An electron outside a neutral metal sphere

The sphere has radius a = 30 and charge 0, and the electron has ℓ = 4. At height z, with the centrifugal term included, v = 0.25/z − 0.25/(z + 60) − 25/(z + 30)². In atomic units H = −½ d²/dz² + V on the continuum z > 0, with a hard wall at 0 and V = −v. Enclose E, the lowest level.

Bounds are rounded outwards (lower ones down, upper ones up). Gaps and percentages come from the printed numbers.

Near 0, v ≈ 0.25/z − 23/720, and far out v ≈ −10/(z + 30)² + 13500/(z + 30)⁴.

The positive function ψ = z (z + 26)^(−3.9) exp(−0.1z) has
  Hψ/ψ = V − 0.005 + 0.25/z − 0.54/(z + 26) − 9.555/(z + 26)².
Interval arithmetic shows that this exceeds −0.00821 everywhere, so by Barta's theorem E does too.
Some values, each from the unrounded v:
z | z·v | V | Hψ/ψ
0.2 | 0.244 | −1.22 | −0.00797
0.7 | 0.229 | −0.326 | −0.00798
2 | 0.193 | −0.0966 | −0.00803
4 | 0.148 | −0.0370 | −0.00808
5 | 0.129 | −0.0257 | −0.00811
7 | 0.0961 | −0.0137 | −0.00814
10 | 0.0580 | −0.00580 | −0.00818
20 | −0.0125 | 6.25e-4 | −0.00813
40 | −0.0541 | 0.00135 | −0.00777

Temple's E ≥ ⟨H⟩ − variance/(ρ − ⟨H⟩) needs a floor ρ under all but one level. Counting nodes in a staircase below V gives ρ = −0.00009. The trial φ = z exp(−0.25z) has Hφ = z (−0.03125)exp(−0.25z) + (V + 0.25/z)φ, so ⟨H⟩ ≈ 0.031250 − 0.038925 = −0.007675, the first term being kinetic, with variance 1.30e-5. Subtracting 1.30e-5/0.00759 gives E ≥ −0.0094.

Lehmann's and Ritz's bounds from z (1 + (α − 0.25)z)exp(−αz), with a geometric sequence of α chosen afresh in each row. The moments (uncertified) are Ritz's, and the variance is that of the mixture with the highest Temple bound. Gaps are relative to the binding at the best upper bound.
functions | first α | ratio | ⟨z⟩ | ⟨v⟩ | variance | lower | upper | gap/binding | seconds, given the α
1 | 0.25 | – | 6.00 | 0.0389 | 1.3e-5 | −0.0094 | −0.0076 | 0.22 | 0.01
2 | 0.24 | 1.2 | 6.93 | 0.0324 | 6.7e-7 | −0.008163 | −0.008090 | 0.0090 | 0.02
3 | 0.2 | 1.3 | 7.12 | 0.0323 | 5.1e-10 | −0.008118695 | −0.008118632 | 7.8e-6 | 0.01
5 | 0.2 | 1.2 | 7.12 | 0.0323 | 5.5e-10 | −0.008118693 | −0.008118647 | 5.7e-6 | 0.02
8 | 0.09 | 1.3 | 7.12 | 0.0323 | 6.7e-12 | −0.00811866533 | −0.00811866485 | 5.9e-8 | 0.02

So −0.00811866533 ≤ E ≤ −0.00811866485. Half of the variance comes from z < 8.2 with one function, and from z < 70 with 8. Relative to the binding energy, the earlier lower bound falls short of the best upper one by 1.1% (Barta). The state is bound by about 221 meV, 0.38 nm above the wall on average.

Varying a:
a | lower | upper
30 | −0.0081187 | −0.0081186
42 | −0.0149355 | −0.0149354
84 | −0.0233735 | −0.0233734
Two more cases were skipped as too weakly bound, if bound at all.